Carrying a lower bound's operators from one geometry to the next: 6 electrons in 5 orbitals of [H···H···SiH₃]⁻ with H1 0.78 Å from H2 and 2.75 Å from Si

The reacting complex [H···H···SiH₃]⁻, with H1 0.78 Å from H2 and 2.75 Å from Si, in a straight line. Bond lengths in Å: Si–H6 1.46. We keep 6 electrons in 5 localized RHF/def2-SVP orbitals, and freeze the other 14. Filled in the mean field: 1 = σ(Si–H6), 2 = sp(Si), 3 = σ(H1–H2). Empty: 4 = σ*(Si–H6), 5 = σ*(H1–H2).

Let a_p and b_p remove an up and a down electron from orbital p, and E_pq = a_p†a_q + b_p†b_q. Then H = Σ h_pq E_pq + ½ Σ (pq|rs) (E_pq E_rs − δ_qr E_ps) is defined by these rounded integrals, with h_pq = h_qp and (pq|rs) = (qp|rs) = (rs|pq). Any others are set to zero. That can drop small repulsion integrals. With that and the rounding, this H is only a model of the active space. Energies are in millihartree.
h11 = −1718, h22 = −1438, h33 = −1731, h44 = −1087, h55 = −1084, h12 = −105, h13 = 5, h14 = 12, h15 = 17, h23 = −47, h24 = −78, h25 = −13, h34 = −1, h35 = −110, h45 = 24
(11|11) = 580, (11|22) = 280, (11|33) = 139, (11|44) = 476, (11|55) = 155, (22|22) = 401, (22|33) = 219, (22|44) = 308, (22|55) = 245, (33|33) = 642, (33|44) = 151, (33|55) = 600, (44|44) = 445, (44|55) = 168, (55|55) = 612
(12|12) = 12, (14|14) = 107, (23|23) = 5, (24|24) = 27, (25|25) = 21, (35|35) = 151, (45|45) = 2
(11|12) = 10, (11|13) = 2, (11|14) = −91, (11|15) = 5, (11|23) = 2, (11|24) = 38, (11|25) = −32, (11|35) = 18, (11|45) = −7, (22|12) = 18, (22|14) = 36, (22|15) = −5, (22|23) = 11, (22|24) = 10, (22|25) = −31, (22|35) = 39, (22|45) = −3, (33|12) = 4, (33|13) = −2, (33|14) = 10, (33|15) = −9, (33|23) = −8, (33|25) = 64, (33|34) = 3, (33|35) = −4, (44|12) = 8, (44|14) = −57, (44|15) = 3, (44|23) = 3, (44|24) = 22, (44|25) = −34, (44|35) = 21, (44|45) = −4, (55|12) = 5, (55|13) = −3, (55|14) = 13, (55|15) = −9, (55|25) = 63, (55|34) = 3, (55|35) = 27
(12|14) = 8, (12|15) = −3, (12|24) = 13, (12|25) = −3, (12|45) = −4, (13|35) = −2, (14|15) = −3, (14|24) = −6, (14|25) = −6, (14|35) = 3, (14|45) = 3, (15|24) = −3, (23|35) = 24, (24|25) = −2, (24|45) = −6

E₀ is the lowest energy of this finite-basis H for 6 electrons with total spin 0. ⟨H⟩ is linear in the moments γ_pq = ⟨E_pq⟩ and Γ(pq|rs) = ⟨E_pq E_rs⟩ − δ_qr γ_ps, the spin-free one- and two-electron reduced density matrices (RDMs). As H is real, we can take the state to be real, with γ_pq = γ_qp and Γ(pq|rs) = Γ(rs|pq) = Γ(qp|sr). Minimizing ⟨H⟩ over all values of the moments that meet a chosen set of necessary conditions is a semidefinite program, and gives a lower bound (the variational 2-RDM method, or bootstrap).

Our operators are the excitations E_pq, the triplet excitations M_pq = √6 b_p†a_q, the singlet pairs S_pq = b_q a_p + b_p a_q, the triplet pairs T_pq = √6 a_q a_p, the hole pairs S† and T†, and c_p = √2 a_p and c†. The square roots only clear fractions. Averaging a state over all directions of its spin leaves γ and Γ unchanged, so we always do so, for trial states too. Then γ and Γ determine the averages of our operators' products. Normal ordering gives
⟨E_pq†E_rs⟩ = δ_pr γ_qs + Γ(qp|rs)
⟨S_pq†S_rs⟩ = Γ(pr|qs) + Γ(ps|qr)
For holes, add 2δ_pq w_rs + 2δ_rs w_pq − δ_ps w_rq − δ_rq w_ps to each Γ(pq|rs), where w = δ − γ.

The N-representability conditions that we impose are:
- Sum rules, two for the number of electrons and one for the total spin: Σ γ_pp = 6, Σ_r Γ(pq|rr) = 5γ_pq and Σ_r Γ(pr|rq) = −γ_pq.
- Box bounds: 0 ≤ γ_pp ≤ 2, 0 ≤ Γ(pp|qq) ≤ 4, and any other γ is within ±1 and Γ within ±2.
- ⟨A†A⟩ ≥ 0 for each single operator A above.
- The square O†O has ⟨O†O⟩ ≥ 0 for every real combination O of the operators in a chosen basis, so that their moment matrix ⟨A†B⟩ is positive semidefinite. It has a block for each type of operator, and the constant 1 counts as type E. Complete blocks give the P (S, T), Q (S†, T†) and G (E, M) conditions.

This H is small enough to diagonalize, so we do that first. To make a trial state, we take the main kets of the exact lowest state, and optimize and round their amplitudes. This trial state, which we don't normalize, gives an upper bound. In its kets, pq creates the singlet pair a_p†b_q† + a_q†b_p†, and pp creates a_p†b_p†.
ψ = 200|11 22 33⟩ − 21|11 22 55⟩ − 17|22 33 44⟩ − 5|11 33 44⟩ − 2|11 33 55⟩ − 2|12 33 44⟩ + 2|22 44 55⟩ + |11 22 35⟩ − |12 33 45⟩
Its energy is U ≈ −5659.352, and its correlation energy, counted from its first ket, is 26. The orbitals hold 1.99, 2.00, 1.98, 0.02 and 0.02 electrons, each rounded separately. By the gap we mean U minus the lower bound, and by a gain or loss a rise or fall of the lower bound. We also solve with complete blocks beforehand, and use that bound and E₀ to judge our progress and decide when to stop.

We start from 45 operators, and add 6 by a quick search that, after each solve, takes the candidate with the highest estimated gain per operator. That gives this basis:
Complete blocks: M, T, T†
Block S: S33, S55
Block S†: S11†, S33†, S44†, S55†
The bound is then −5665.43.

At each step we look for single operators or small groups that would rule out the current minimizer, and shortlist them, mainly by cheap estimates that use ψ. We try each candidate by solving again, and keep the one that raises the bound most per operator. Those that we show or work through are picked afterwards: the winner, and a sample that favours large gains and violations. Choices are made before rounding, and ties or very near ties are broken arbitrarily. Gains, losses and computed bounds follow from the rounded gaps, so a very small gain or loss shows as zero. Moments, matrix entries, weights and other diagnostics are each rounded from unrounded values, so they can disagree in the last digits, or show as zero when small. Numbers are computed in floating point unless they are called proved. Proved bounds are rounded outwards, and the windows between them come from the printed numbers, as do percentages. By the minimizer we mean the optimal moments, taken near their analytic centre if they aren't unique.

In tables, O combines the new operators, and perhaps some already in the basis, so that its square has a negative average at the minimizer.

Steps 1 to 7, showing only what we keep:
step | gap | add | O | ⟨O†O⟩ | in ψ | gain
1 | 6.08 | S22† | S22† + S33† + 0.2 S55† | −0.063 | 0.031 | 1.06
2 | 5.02 | S35† | S35† − 0.4 S33† | −0.014 | 0.0054 | 0.61
3 | 4.41 | S22 | S55 + 0.1 S33 + 0.04 S22 | −0.0054 | 0.0038 | 0.50
4 | 3.91 | S23† | S35† + 0.8 S23† | −0.015 | 0.0001 | 0.29
5 | 3.62 | E14, E41, E53 | E14 + 0.1 E41 + 0.1 E53 | −0.037 | 0.020 | 0.60
6 | 3.02 | S11, S44 | S44 + 0.1 S11 | −0.026 | 0.0042 | 0.90
7 | 2.122 | S14† | S14† − 0.4 S11† | −0.0064 | 0.0046 | 0.343

With 10 operators added, the gap is 1.779. We stop here, and accept this gap against the 0.443 that complete blocks would leave. We try removing each operator in turn, and drop 13 that add little. We keep these, with a gap of 1.837:
Complete blocks: T†
Block E: E14, E41, E53
Block M: all but M31, M33 and M43
Block S: S11, S22, S33, S44, S55
Block S†: S11†, S14†, S22†, S23†, S33†, S35†, S44†, S55†

The dual solution is a certificate: it writes ⟨H⟩ as the bound plus nonnegative terms, such as weighted squares. A term's slack is its value in ψ, so the slacks add up to the gap and show where the bound, or ψ, falls short. In a tight certificate, an operator's square can therefore have a large weight only if the operator nearly annihilates ψ. A certificate's split into squares isn't unique, so squares that we quote in different places can come from different splits.

The sum-of-squares certificate for the conditions that we chose, rounded to rational numbers and verified in exact arithmetic, proves E₀ ≥ −5661.189. These are some of its main squares:
weight | operator | slack
177 | S55 + 0.11 S33 + … | 0.11
163 | S33† + 0.11 S55† + 0.04 S22† + … | 0.02
95 | S11† + 0.14 S22† + 0.09 S44† − 0.04 S23† + … | 0.01
56 | M14 − 0.44 M22 + 0.4 M44 − 0.16 M12 + … | 0.10
To see why S55 and S33 go together, note that S55|11 22 55⟩ = S33|11 22 33⟩. These kets have amplitudes −21 and 200 in ψ, so they cancel in S55 + 0.1 S33. Its square averages to 0.00054 in ψ, against 0.044 for S55 alone.
Note that S33†|11 22 55⟩ = S55†|11 22 33⟩. These kets have amplitudes −21 and 200 in ψ, so they cancel in S33† + 0.1 S55†. Its square averages to 0.00014 in ψ, against 0.044 for S33† alone.
Note that S11†|22 33 44⟩ = S44†|11 22 33⟩. These kets have amplitudes −17 and 200 in ψ, so they cancel in S11† + 0.085 S44†. Its square averages to 0.00001 in ψ, against 0.029 for S11† alone.

With the trial state, we have proved −5661.189 ≤ E₀ ≤ −5659.351, a window of 1.838, or 7.1% of ψ's correlation energy. Our earlier diagonalization gave E₀ ≈ −5659.541, so the lower bound is off by 1.648 and the upper by 0.190.

The next geometry: 6 electrons in 5 orbitals of [H···H···SiH₃]⁻ with H1 0.89 Å from H2 and 1.86 Å from Si. The orbitals are now 1 = σ(Si–H6), 2 = σ(H1–Si), 3 = σ(H1–H2), 4 = σ*(Si–H6), 5 = σ*(H2–H1–Si). We number each geometry's orbitals to match the last as well as we can, by their names, integrals and mean-field density, and carry each operator over by those numbers. H now has these integrals:
h11 = −1792, h22 = −1695, h33 = −1767, h44 = −1178, h55 = −1234, h12 = −113, h13 = 23, h14 = −1, h15 = −48, h23 = −199, h24 = −79, h25 = 77, h34 = 7, h35 = 152, h45 = −38
(11|11) = 579, (11|22) = 282, (11|33) = 169, (11|44) = 475, (11|55) = 213, (22|22) = 436, (22|33) = 300, (22|44) = 312, (22|55) = 370, (33|33) = 590, (33|44) = 186, (33|55) = 529, (44|44) = 444, (44|55) = 234, (55|55) = 564
(12|12) = 11, (14|14) = 108, (15|15) = 5, (23|23) = 20, (24|24) = 26, (25|25) = 63, (35|35) = 128, (45|45) = 7
(11|12) = 17, (11|13) = 3, (11|14) = −92, (11|15) = −4, (11|24) = 36, (11|25) = 44, (11|34) = −3, (11|35) = −30, (11|45) = 16, (22|12) = 15, (22|13) = −7, (22|14) = 38, (22|15) = 14, (22|23) = 32, (22|24) = 10, (22|25) = 10, (22|34) = −2, (22|35) = −67, (22|45) = 7, (33|12) = 2, (33|13) = −10, (33|14) = 15, (33|15) = 16, (33|23) = 23, (33|25) = −107, (33|35) = 24, (33|45) = 6, (44|12) = 12, (44|13) = 2, (44|14) = −58, (44|15) = −2, (44|23) = 4, (44|24) = 20, (44|25) = 45, (44|34) = −2, (44|35) = −35, (44|45) = 9, (55|12) = 4, (55|13) = −11, (55|14) = 24, (55|15) = 18, (55|23) = 46, (55|24) = 4, (55|25) = −100, (55|35) = −53, (55|45) = 6
(12|13) = −2, (12|14) = 5, (12|15) = 6, (12|24) = 14, (12|25) = 5, (12|45) = 7, (13|14) = −2, (13|15) = −2, (13|23) = −2, (13|25) = 3, (13|35) = 3, (14|15) = 5, (14|24) = −5, (14|25) = 8, (14|34) = 2, (14|35) = −6, (14|45) = −5, (15|23) = 3, (15|24) = 6, (15|25) = −4, (15|35) = −5, (15|45) = 4, (23|25) = −18, (23|35) = −43, (24|25) = 3, (24|34) = −2, (24|45) = 12, (25|35) = 12, (34|45) = −2

As before, we first diagonalize H, solve with complete blocks, and make a trial state:
ψ = 200|11 22 33⟩ − 18|11 22 55⟩ − 17|22 33 44⟩ − 8|11 33 55⟩ − 4|11 33 44⟩ − 2|11 22 35⟩ − 2|12 33 44⟩ + 2|22 44 55⟩ − |11 23 44⟩ + |12 33 45⟩ − |12 33 55⟩ + |14 22 35⟩
Its energy is U ≈ −5985.510, and its correlation energy, counted from its first ket, is 25. The orbitals hold 1.99, 2.00, 1.98, 0.02 and 0.02 electrons, each rounded separately.

With the same 48 operators, the bound is −5990.84 and the gap is 5.33. This is what removing some of them would lose, for the last H and for this one:
operator | loss before | loss now
M13 | 24.08 | 80.5
M22 | 0.485 | 0.54
M35 | 19.60 | 33.9
M41 | 2.35 | 18.39
M42 | 0.898 | 1.04
M45 | 2.03 | 4.52
M54 | 0.292 | 1.09
T24† | 0.181 | 0.14
T25† | 0.127 | 1.45

If a square averages to −v at the minimizer, forcing it up to zero should raise the bound by about kv²/2, where k is its stiffness. A new operator often gains more than that, since it allows other squares too. One extra solve gives the stiffness of every square: 1/k = gᵀ(∇²Φ)⁻¹g, where g is the gradient of that average with respect to the independent moments, and Φ = −μ Σ log det is the interior-point solver's barrier, summed over the blocks and scalar inequalities, at the central path's point with μ = gap/200.

Step 1. The gap is 5.33. We try 45 candidates, and show 9.
(a) The minimizer has γ55 = 0.028 (0.020 in ψ) and Γ(23|55) = −0.0030 (0.0000 in ψ; coefficient 92 in ⟨H⟩, counting every term with this moment). For A = S25† and B = S35†,
⟨A†A⟩ = 2 − γ22 − γ55 + Γ(22|55) + Γ(25|52) = 0
⟨A†B⟩ = −γ23 + Γ(23|55) + Γ(25|53) = −0.008, ⟨B†B⟩ = 2 − γ33 − γ55 + Γ(33|55) + Γ(35|53) = 0.001
So O = A + 0.9B has ⟨O†O⟩ = −0.014, against 0.0011 in ψ.
Adding S25† would give the enlarged matrix the lowest eigenvalue −0.012, whose eigenvector's square has stiffness 7500, which suggests a gain of 0.54. It gains 1.10.
(b) The minimizer has Γ(14|34) = −0.095 (0.00 in ψ; coefficient 4 in ⟨H⟩), Γ(11|11) = 1.97, Γ(11|13) = 0.00, Γ(11|33) = 3.93, Γ(13|31) = −1.96, Γ(14|14) = −0.191 and Γ(44|44) = 0.0212. For O = S44 + 0.1 S11 + 0.1 S13,
⟨O†O⟩ = 2Γ(44|44) + 0.02Γ(11|11) + 0.01[Γ(11|33) + Γ(13|31)] + 0.4Γ(14|14) + 0.4Γ(14|34) + 0.04Γ(11|13) = 0.0424 + 0.0394 + 0.0197 − 0.0764 − 0.0380 + 0.0000 = −0.0129, against 0.023 in ψ.
Adding S13 would give eigenvalue −0.025 and stiffness 620, so we expect 0.19. It gains 0.52.
Gains from other candidates: E25, E34 and E35 → 1.00; E34 → 0.13; M43 → 0.33; S23 → 0.05; S45 → 0.15; S13† → 0.37; S45† → 0.13.
We keep S25†, which puts a singlet pair into σ(H1–Si) and σ*(H2–H1–Si). Since S25† puts an electron into the nearly full σ(H1–Si), it nearly annihilates ψ, and its square averages to only 0.0011 there. The new certificate has S25† in the square of S35† + 0.97 S25† − 0.29 S22† − 0.22 S23† + …, with weight 101, and its cross terms with S25† supply −44 of the coefficient −134 of Γ(22|35) in ⟨H⟩.

Step 2. The gap is 4.23. We try 45 candidates, and show 10.
Slack in each block or other part of the certificate, leaving out any that rounds to zero: E 0.28, M 2.94, S 0.27, S† 0.26, T† 0.48.
(a) The minimizer has Γ(14|25) = −0.17 (−0.01 in ψ; coefficient 16 in ⟨H⟩). For A = E14, B = E41 and C = E52,
⟨A†A⟩ = γ44 + Γ(14|41) = 0.021
⟨A†B⟩ = Γ(14|14) = −0.186, ⟨B†B⟩ = γ11 + Γ(14|41) = 1.97
⟨A†C⟩ = Γ(14|25) = −0.166, ⟨B†C⟩ = Γ(14|52) = 0.00, ⟨C†C⟩ = γ22 + Γ(25|52) = 1.97
So O = A + 0.1B + 0.1C has ⟨O†O⟩ = −0.010, against 0.019 in ψ.
Adding E52 would give eigenvalue −0.014 and stiffness 2800, so we expect 0.27. It gains 0.61.
(b) The minimizer has Γ(14|34) = −0.086 (0.00 in ψ; coefficient 4 in ⟨H⟩), Γ(14|43) = −0.0036 (0.000 in ψ; coefficient 4 in ⟨H⟩), Γ(14|41) = −0.0046 (−0.001 in ψ; coefficient 108 in ⟨H⟩), γ11 = 1.98, γ44 = 0.0252, Γ(14|14) = −0.186 and Γ(34|43) = −0.008. For O = E14 + 0.7 E34 + 0.1 E41,
⟨O†O⟩ = [γ44 + Γ(14|41)] + 0.49[γ44 + Γ(34|43)] + 0.01[γ11 + Γ(14|41)] + 1.4Γ(14|43) + 0.2Γ(14|14) + 0.14Γ(14|34) = 0.0206 + 0.0084 + 0.0198 − 0.0050 − 0.0372 − 0.0120 = −0.0054, against 0.0012 in ψ.
Adding E34 would give eigenvalue −0.0079 and stiffness 1800, so we expect 0.06. It gains 0.15.
Gains from other candidates: E25, E35 and E52 → 0.96; E25 and E52 → 0.67; M31 → 0.15; M43 → 0.25; S13 → 0.42; S13† → 0.31; S34† → 0.32; S45† → 0.15.
We keep E52, which moves an electron from σ(H1–Si) to σ*(H2–H1–Si).

Step 3. The gap is 3.62. We try 42 candidates, and show 9.
(a) The minimizer has Γ(14|34) = −0.10 (0.00 in ψ; coefficient 4 in ⟨H⟩) and Γ(11|11) = 1.975 (1.985 in ψ). For A = S11†, B = S13† and C = S44†,
⟨A†A⟩ = 4 − 4γ11 + 2Γ(11|11) = 0.034
⟨A†B⟩ = −2γ13 + 2Γ(11|13) = −0.001, ⟨B†B⟩ = 2 − γ11 − γ33 + Γ(11|33) + Γ(13|31) = 0.009
⟨A†C⟩ = 2Γ(14|14) = −0.37, ⟨B†C⟩ = 2Γ(14|34) = −0.19, ⟨C†C⟩ = 4 − 4γ44 + 2Γ(44|44) = 3.93
So O = A + B + 0.1C has ⟨O†O⟩ = −0.032, against 0.0012 in ψ.
Adding S13† would give eigenvalue −0.029 and stiffness 440, so we expect 0.19. It gains 0.32.
(b) The minimizer has Γ(14|34) = −0.096 (0.00 in ψ; coefficient 4 in ⟨H⟩), Γ(11|11) = 1.98, Γ(11|13) = 0.00, Γ(11|33) = 3.93, Γ(13|31) = −1.97, Γ(14|14) = −0.183 and Γ(44|44) = 0.0199. For O = S44 + 0.1 S11 + 0.1 S13,
⟨O†O⟩ = 2Γ(44|44) + 0.02Γ(11|11) + 0.01[Γ(11|33) + Γ(13|31)] + 0.4Γ(14|14) + 0.4Γ(14|34) + 0.04Γ(11|13) = 0.0398 + 0.0396 + 0.0196 − 0.0732 − 0.0384 + 0.0000 = −0.0126, against 0.023 in ψ.
Adding S13 would give eigenvalue −0.025 and stiffness 480, so we expect 0.15. It gains 0.45.
Gains from other candidates: E15 → 0.09; E25 → 0.06; E33 → 0.06; E34, E35 and E43 → 0.45; E35 → 0.16; M31 → 0.15; M43 → 0.25.
We keep S13, which takes a singlet pair from σ(Si–H6) and σ(H1–H2).

With 3 operators added, the gap is 3.17. We stop here, and accept this gap against the 1.066 that complete blocks would leave. We try removing each operator in turn, but drop none.

The sum-of-squares certificate for the conditions that we chose, rounded to rational numbers and verified in exact arithmetic, proves E₀ ≥ −5988.68. These are some of its main squares:
weight | operator | slack
174 | S55 + 0.09 S33 + 0.05 S22 + 0.04 S44 + … | 0.18
153 | E14 + 0.09 E41 − 0.04 E53 + … | 0.37
152 | S33† + 0.24 S23† − 0.19 S25† + 0.1 S55† + … | 0.03
65 | M14 + 0.37 M44 + 0.13 M54 − 0.1 M12 + … | 0.42
Note that S55|11 22 55⟩ = S33|11 22 33⟩. These kets have amplitudes −18 and 200 in ψ, so they cancel in S55 + 0.09 S33. Its square averages to 0.0066 in ψ, against 0.039 for S55 alone.

With the trial state, we have proved −5988.68 ≤ E₀ ≤ −5985.51, a window of 3.17, or 13% of ψ's correlation energy. Our earlier diagonalization gave E₀ ≈ −5985.83, so the lower bound is off by 2.85 and the upper by 0.32.

Here is a summary, with the gap that each H has if we give it the final basis, or complete blocks:
H1–H2 minus H1–Si in Å | gap at first | added | dropped | kept | gap then | with the final basis | with complete blocks
−1.97 | 6.08 | 10 | 13 | 48 | 1.837 | 1.497 | 0.443
−0.97 | 5.33 | 3 | 0 | 51 | 3.17 | 3.17 | 1.066